Spectral gap of a quantum graph with ten vertices and 18 wires

The wires are AC, CE, CF, DI, EH, FH, GH, GJ of length 1; AB, AF, BI, BJ, DE, EJ of length 2; AD, FG, FI, HI of length 3. The Hamiltonian is −d²/dx², with ψ continuous and outgoing slopes that add up to zero at each vertex, so λ₁ = 0. Bound the gap λ₂. Which wire's length matters most?

Bounds are rounded outwards (lower ones down, upper ones up). Percentages and ratios come from the printed bounds.

No single cut disconnects the graph, so rearrangement compares it with a ring of the same length 32: λ₂ ≥ π²/256 ≥ 0.0385.

From above, take ψ linear on each wire, with A = −4, B = −4, C = 2, D = −11, E = 4, F = 4, G = 12, H = 6, I = −10, J = 10.

wire | ℓ | ∫ψ′² | ∫ψ | ∫ψ²
AB | 2 | 0 | −8 | 32
AC | 1 | 36 | −1 | 4
AD | 3 | 49/3 | −45/2 | 181
AF | 2 | 32 | 0 | 32/3
BI | 2 | 18 | −14 | 104
BJ | 2 | 98 | 6 | 152/3
CE | 1 | 4 | 3 | 28/3
CF | 1 | 4 | 3 | 28/3
DE | 2 | 225/2 | −7 | 62
DI | 1 | 1 | −21/2 | 331/3
EH | 1 | 4 | 5 | 76/3
EJ | 2 | 18 | 14 | 104
FG | 3 | 64/3 | 24 | 208
FH | 1 | 4 | 5 | 76/3
FI | 3 | 196/3 | −9 | 76
GH | 1 | 36 | 9 | 84
GJ | 1 | 4 | 11 | 364/3
HI | 3 | 256/3 | −6 | 76
all | 32 | 3359/6 | 2 | 3880/3

With its mean removed, λ₂ ≤ (3359/6)/(3880/3 − 2²/32) = 13436/31037 ≤ 0.4330.

On all such functions, ∫ψ′² − 0.42∫ψ² has the diagonal (1.213, 0.66, 2.58, 0.9933, 2.16, 1.767, 1.633, 2.493, 0.9067, 1.3) and the off-diagonals −1.07 for ℓ = 1, −0.64 for ℓ = 2 and −0.5433 for ℓ = 3. Of its pivots 1.21, 0.322, 0.648, −0.988, 5.56, 4.07, 1.56, 1.55, 0.614, 0.141, one is negative, so these functions' gap exceeds 0.42. The rest of a general ψ vanishes at the vertices, adds its energy without a cross term, and costs at least π²/9. By Cauchy–Schwarz, 1/λ₂ ≤ 1/0.42 + 9/π², so λ₂ ≥ 0.3036. Dividing the wires into equal elements, the same two arguments give:

length | nodes | lower | upper | width/upper | time
1 | 24 | 0.364 | 0.379 | 4.0% | 2 ms
1/2 | 56 | 0.3665 | 0.3701 | 0.97% | 3 ms
1/4 | 120 | 0.36703 | 0.36790 | 0.24% | 9 ms
1/8 | 248 | 0.36715 | 0.36737 | 0.060% | 40 ms

On a wire of length ℓ, a solution of energy k² is fixed by its end values, which allows an exact count. The number of levels below k² is Σ⌊kℓ/π⌋ plus the number of negative Gaussian pivots of the vertex matrix with diagonal Σ cot kℓ and off-diagonals −1/sin kℓ.

Here every kℓ is below π, so only the pivots count.

k | pivots, A to J | count
0.60596 | 1.94, 0.538, 1.01, −3.37, 6.52, 5.46, 2.44, 2.16, 1.05, 9.9×10⁻⁵ | 1
0.60597 | 1.94, 0.538, 1.01, −3.37, 6.51, 5.46, 2.44, 2.16, 1.05, −0.00029 | 2

The count alone gives 0.367187 ≤ λ₂ ≤ 0.367200, and its lower bound is 9.5 times the first one.

Shortening a wire cannot lower λ₂. Here each in turn loses a length of 1/2.

wire | trial ψ at its vertices | new λ₂ ≥ | new λ₂ ≤ | change of midpoint
HI | 6, −10 | 0.37806 | 0.37807 | +3.0%
DE | −11, 4 | 0.38685 | 0.38686 | +5.4%
BJ | −4, 10 | 0.38312 | 0.38314 | +4.3%
FI | 4, −10 | 0.37610 | 0.37611 | +2.4%
AF | −4, 4 | 0.37310 | 0.37311 | +1.6%
FG | 4, 12 | 0.38693 | 0.38694 | +5.4%
AD | −4, −11 | 0.38214 | 0.38215 | +4.1%
AC | −4, 2 | 0.37653 | 0.37654 | +2.5%
BI | −4, −10 | 0.37517 | 0.37518 | +2.2%
EJ | 4, 10 | 0.37533 | 0.37534 | +2.2%
GH | 12, 6 | 0.38766 | 0.38767 | +5.6%
CE | 2, 4 | 0.36880 | 0.36881 | +0.44%
CF | 2, 4 | 0.37074 | 0.37075 | +0.97%
EH | 4, 6 | 0.37223 | 0.37224 | +1.4%
FH | 4, 6 | 0.37120 | 0.37121 | +1.1%
GJ | 12, 10 | 0.38257 | 0.38258 | +4.2%
DI | −11, −10 | 0.37865 | 0.37866 | +3.1%
AB | −4, −4 | 0.36904 | 0.36905 | +0.50%

Among these, the largest rise is 5.6%, for GH.